Delsarte–Yudin and Cohn–Woo three-point bounds for 28 particles on the sphere S¹⁵ with the logarithmic repulsion −ln r

N = 28 classical particles lie on the unit sphere in ℝ¹⁶, and r is the chord between two. The energy E sums −ln r over all 378 pairs, and E₀ is its minimum.

Bounds are rounded outwards (lower ones down, upper ones up). The percentages that pairs and triples leave or close come from the printed bounds.

With t = x·y = 1 − r²/2, a pair has f(t) = −½ ln(2 − 2t). The zonal polynomials of S¹⁵ are P₁ = t, P₂ = (16t² − 1)/15, P₃ = (6t³ − t)/5, P₄ = (120t⁴ − 36t² + 1)/85, … By the addition theorem, each structure factor S_k = 1 + (1/14) Σ_pairs P_k(t) is a sum of squares. For h = Σ c_k P_k,
E = 392 c₀ − 14 h(1) + Σ_pairs (f − h) + 14 Σ_(k≥1) c_k S_k,
so E₀ ≥ 392 c₀ − 14 h(1) if h ≤ f and c₁, c₂, … ≥ 0.

Where should h touch f? The uniform moments are ⟨t^j⟩ = 0, 1/16, 0, … If S₁ to S_m vanished, a particle's 27 partners would have Σ t^j = 28⟨t^j⟩ − 1 = −1, 3/4, −1, … up to j = m. Rule m, the Gauss or Radau quadrature for these sums, puts w partners at each root t of a polynomial. As f's derivatives are nonnegative, its Hermite interpolant there is an h ≤ f. Each has c_k ≥ 0, and proves E₀ ≥ 14 Σ w f. The last column is the rule's own 1 + Σ w P_(m+1)(t), which no real configuration can make negative. All entries are calculated from the unrounded t and w.
m | polynomial | t (w) | f(t) | lower bound | S_(m+1)
1 | 27t + 1 | −1/27 (27) | −0.3648 | −137.88 | −0.76
2 | (t + 1)(104t + 1) | −1 (0.75), −0.010 (26.25) | −0.6931, −0.3514 | −136.391 | 0.30
At m = 3, 44t² + 60t + 1 has a root outside (−1, 1). Rule 2 has S₄ = 2.1, S₅ = 0.24, S₆ = 1.7, S₇ = 0.26, S₈ = 1.8, and nothing negative up to k = 14, so by duality those degrees add nothing.

For an explicit h of degree 2, round the nodes to −1, 0, 0 (doubled where h is tangent). Calculated unrounded and shown to 5 decimals, f's divided differences are
order 0: −0.69315, −0.34657, −0.34657
order 1: 0.34657, 0.5
order 2: 0.15343
h = −0.69315 + 0.34657(t + 1) + 0.15343(t + 1)t
= −0.34657 + 0.5t + 0.15343t²
= −0.33698 + 0.5 P₁ + 0.14384 P₂.
Here f − h = (t + 1)t² f⁽³⁾(ξ)/6 ≥ 0, h(1) = 0.3069 and E₀ ≥ −136.40.

Could real particles follow rule 2? Call its shells A, B. The polynomials ℓ_a = Σ ℓ_ak P_k that are 1 on shell a and 0 on the others are −0.0097 − 1.0097 P₁, 1.0097 + 1.0097 P₁. Sums of their products would be uniform averages, so a pair in shell c, at t, would carry 28 Σ ℓ_ak ℓ_bk P_k(t)/n_k − ℓ_a(1)δ_bc − ℓ_b(1)δ_ac triangles with the other sides a and b, where n_k = 1, 16 counts harmonics. The table uses the unrounded t and ℓ.
ab on c | Gram determinant | count
AA on A | −4 | 0.257
AB on A | −1.019 | −0.51
BB on A | −0.0004 | 26.762
AA on B | −1.019 | −0.015
AB on B | −0.0004 | 0.762
BB on B | 1 | 24.49
The count is negative for AB on A and AA on B. The count is positive, although a negative determinant forbids the triangle, for AA on A, BB on A and AB on B.

For three distinct particles x, y, z let u = x·y, v = x·z, p = y·z − uv and q = (1 − u²)(1 − v²). The zonal polynomials of the azimuths about x become Q₀ = 1, Q₁ = p, Q₂ = (15p² − q)/14, Q₃ = (17p³ − 3pq)/14, Q₄ = (323p⁴ − 102p²q + 3q²)/224, Q₅ = (399p⁵ − 190p³q + 15pq²)/224, … Averaged over triples, M_k[i, j] = 26⟨u^i v^j Q_k⟩ + ⟨u^(i+j) (1 − u²)^k⟩ is positive semidefinite, by the same addition theorem, and the Gram determinant requires q ≥ p². A semidefinite program adds this up to total degree D, and interval arithmetic verifies its bound.
D | moments | nearest shells t (w) with w > 0.06, uncertified | lower bound | seconds
4 | 10 | −1 (0.7), −0.01 (25.7), 0.09 (0.5) | −136.368 | 0.08
6 | 22 | −0.96 (0.8), −0.04 (6), 9×10⁻⁵ (20.2) | −136.333 | 0.2
8 | 40 | −1 (0.5), −0.97 (0.2), −0.3 (0.8), −0.002 (25.5) | −136.2923 | 0.5
10 | 66 | −1 (0.7), −0.24 (1.3), 0 (25) | −136.2917 | 1.3
12 | 101 | −1 (0.7), −0.24 (1.3), 0 (25) | no gain | 1.7
14 | 146 | −1 (0.7), −0.24 (1.3), 0 (25) | no gain | 2.7

The best of 1000 numerical descents has, numerically, 2 kinds of site (16 + 12). Its pairs lie at t = −1 (×8), −1/2 (×12), 0 (×358), where f = −0.6931, −0.5493, −0.3466. Its verified energy gives −136.2917 ≤ E₀ ≤ −136.2101. Random positions average −124.50, so the correlation energy (the amount that the upper bound saves) is 11.71. Pairs alone leave 1.5% of the correlation energy. Triples close 12.7% of that at D = 4, 32.1% at D = 6, 54.6% at D = 8, 54.9% at D = 10, 54.9% at D = 12 and 54.9% at D = 14, leaving 0.70%.

At D = 8 the gain over pairs (uncertified) falls to 16% without M₁ and 9% without M₂. It stays above 95% without any one of q ≥ p², M₀, M₃ and M₄. At D = 10, S₁ to S₄ are 0, 0.019, 0.35, 2.0 in the relaxed optimum (where 0 means under 10⁻⁴) and 0, 0.038, 0.39, 1.9 in the trial. On the trial, the certificate's slack comes from M₂ (89%), pairs off the contacts (8%) and smaller terms (3%). No pair's slack can exceed the gap, so interval bounds on it show that a ground state has every r ≥ 0.35.